Bounds on ground-state correlations in the infinite-U Hubbard model on a two-dimensional net with triangles, 10-rings and three sites per cell at n = 2/3

Spin-½ electrons move on an infinite two-dimensional lattice with sites A, B and C in each cell, and the operators c are projected so that no site is doubly occupied. Each cell's bonds, with the far end's cell offset in brackets, are of four types:
  α: A–B
  β: A–C, C–A(1,1)
  γ: B–B(1,0)
  δ: C–C(1,1)
Coordination numbers are 3 for A and B, and 4 for C.

  H = −Σ_bonds t T_ij,

with T_ij = Σ_σ (c†_iσ c_jσ + h.c.) and n_i = n_i↑ + n_i↓. Here t = 1. There are n = 2/3 electrons per site, or 2 per cell, and e is the ground-state energy per site. What can be proved about ⟨S(B00)·S(B10)⟩ and ⟨n(B00)⟩, with S_i the spin at i, and about other local means, in any ground state averaged over the translations and point symmetries of H? Sites are named by position, so B10 is site B of cell (1,0).

Bounds and proved ranges are rounded outwards (lower ends down, upper ends up). Percentages and ratios come from the printed numbers.

Averaging also over spin rotations changes none of the means bounded here. The state's expectation values (moments) have the given density, and obey four more kinds of constraint. Minimizing and maximizing a mean over all symmetric moments that do so is a semidefinite program, whose dual certifies the range.

Positivity: ⟨O†O⟩ ≥ 0 for every O on one bond, and for all linear combinations of the following. Operators are taken from windows: those of radius 0 to 3, counted in bonds, around the sites A00 B00 hold 2, 6, 14 and 28 sites. The largest supplies c_i. That of radius 1 supplies S_i; n_i; c†_i c_j; c_i c_j; ñ_i c_j; S_i c_j; S_i S_j; S_i c_l; ñ_i c_l. Here a pair i, j is a bond; l is two bonds from i; ñ_i = n_i − 2/3. Adjoints and all spin components are included. Positivity is also imposed for all O on the sites C00 B01 A11 B11 C11. These involve 779 moments and give e ≥ −0.878.

Energy: a ground state lies below every trial state. Uncorrelated sites, filled at random, have energy 0. A Fermi sea with one fixed spin direction on each site (a net spin of 0.33 per site) gives e ≤ −0.650. Separate strips holding 9/10 of the bonds, in matrix-product states of bond dimension 120, give e ≤ −0.702. So the moments' energy is held below −0.702.

Stationarity: ⟨[H, O]⟩ = 0 for every number-conserving O. A search among O of low degree gave seven independent equations with no new moments, raising the bound to −0.877. Examples follow. We write S_ij = ½ c†_i σ c_j + h.c. (σ being the Pauli matrices).
O = Σ_σ c†_iσ c_jσ − h.c., with i = B00, j = A00, gives after merging equivalent terms
  −2⟨n(A00)⟩ + 2⟨n(B00)⟩ + 2⟨T(B00,C00)⟩ − 2⟨T(A00,B10)⟩ − ⟨n(A00) T(B00,C00)⟩ + 4⟨S(A00)·S(B00,C00)⟩ + ⟨n(B00) T(A00,B10)⟩ − 4⟨S(B00)·S(A00,B10)⟩ = 0.
Without stationarity, the moments found at the lowest and highest ⟨S(B00)·S(B10)⟩ make it 0.77 and 0.98.
O = Σ_σ c†_iσ c_jσ − h.c., with i = C11, j = A11, gives after merging equivalent terms
  −2⟨n(A11)⟩ + 2⟨n(C11)⟩ − ⟨T(A11,C11)⟩ + ⟨T(B11,C11)⟩ − ⟨T(A11,A22)⟩ − ⟨T(A11,C22)⟩ + ⟨T(C11,C22)⟩ − 0.5⟨n(A11) T(B11,C11)⟩ + 2⟨S(A11)·S(B11,C11)⟩ + 0.5⟨n(C11) T(A11,A22)⟩ − 2⟨S(C11)·S(A11,A22)⟩ + 0.5⟨n(C11) T(A11,C22)⟩ − 2⟨S(C11)·S(A11,C22)⟩ + 0.5⟨n(C00) T(A11,C11)⟩ − 0.5⟨n(A11) T(C00,C11)⟩ − 2⟨S(C00)·S(A11,C11)⟩ + 2⟨S(A11)·S(C00,C11)⟩ = 0.
Without stationarity, the moments found at the lowest and highest ⟨S(B00)·S(B10)⟩ make it −0.06 and −0.05.

Stability: the state is a ground state of H − μN for some chemical potential μ, so ⟨O†[H − μN, O]⟩ ≥ 0. This is imposed for linear combinations of one-site operators from the window of radius 1. Since μ is unknown, they have to conserve N. For Hermitian O it is the sum rule ⟨[O, [H, O]]⟩ ≥ 0:
  O = n(B00) gives ⟨T(A00,B00)⟩ + 2⟨T(B00,B10)⟩ ≥ 0.

The table has the proved ranges as constraints are added, and then as some are weakened again.
constraints | ⟨S(B00)·S(B10)⟩ | ⟨n(B00)⟩ | seconds
single bonds and energy | −0.750 to 0.250 | 0.292 to 1.000 | <0.1
positivity and energy | −0.473 to 0.236 | 0.373 to 0.973 | 5
+ stationarity | −0.437 to 0.212 | 0.443 to 0.922 | 5
+ stability | −0.437 to 0.212 | 0.443 to 0.922 | 5
all four, with the mean-field ceiling −0.650 | −0.456 to 0.227 | 0.407 to 0.965 | 5
no energy ceiling | −0.493 to 0.247 | 0.129 to 0.994 | 4
no energy ceiling and no stability | −0.494 to 0.248 | 0.129 to 0.995 | 5
For ⟨S(B00)·S(B10)⟩, stationarity narrows the range by 8.5%. With no ceiling it is 1.1 times as wide. For ⟨n(B00)⟩, stationarity narrows the range by 20%. With no ceiling it is 1.8 times as wide.

With all constraints, the proved ranges are these, beside uncertified values.
mean | bonds apart | proved range | best trial state | mean field
⟨n(B00)⟩ | 0 | 0.443 to 0.922 | 0.717 | 0.717
⟨n(A00)⟩ | 0 | 0.438 to 0.901 | 0.654 | 0.689
⟨n(C00)⟩ | 0 | 0.419 to 0.857 | 0.629 | 0.594
⟨T(A00,B00)⟩ | 1 | −0.149 to 0.808 | 0.504 | 0.485
⟨T(B00,B10)⟩ | 1 | −0.090 to 0.699 | 0.242 | 0.375
⟨T(A00,C00)⟩ | 1 | 0.119 to 0.689 | 0.466 | 0.334
⟨T(C00,C11)⟩ | 1 | −0.126 to 0.776 | 0.430 | 0.422
⟨S(B00)·S(B10)⟩ | 1 | −0.437 to 0.212 | 0.051 | 0.120
⟨S(A00)·S(B00)⟩ | 1 | −0.451 to 0.159 | 0.001 | 0.109
⟨S(A00)·S(C00)⟩ | 1 | −0.349 to 0.118 | −0.117 | 0.095
⟨S(C00)·S(C11)⟩ | 1 | −0.534 to 0.138 | −0.096 | 0.077
⟨S(A00)·S(B10)⟩ | 2 | −0.351 to 0.162 | 0.004 | 0.121
⟨n(A00) n(B00)⟩ | 1 | 0.170 to 0.648 | 0.408 | 0.435
⟨n(A00) n(C00)⟩ | 1 | 0.183 to 0.591 | 0.367 | 0.381
⟨n(B00) n(B10)⟩ | 1 | 0.056 to 0.855 | 0.484 | 0.479
⟨n(C00) n(C11)⟩ | 1 | 0.022 to 0.740 | 0.359 | 0.308

The sign of the spin correlation is left open for ⟨S(B00)·S(B10)⟩, ⟨S(A00)·S(B00)⟩, ⟨S(A00)·S(C00)⟩, ⟨S(C00)·S(C11)⟩ and ⟨S(A00)·S(B10)⟩. The ranges exclude none of the mean-field values. The energy itself is known to 25% of the 0.702 gained over the uncorrelated sites: −0.877 ≤ e ≤ −0.702.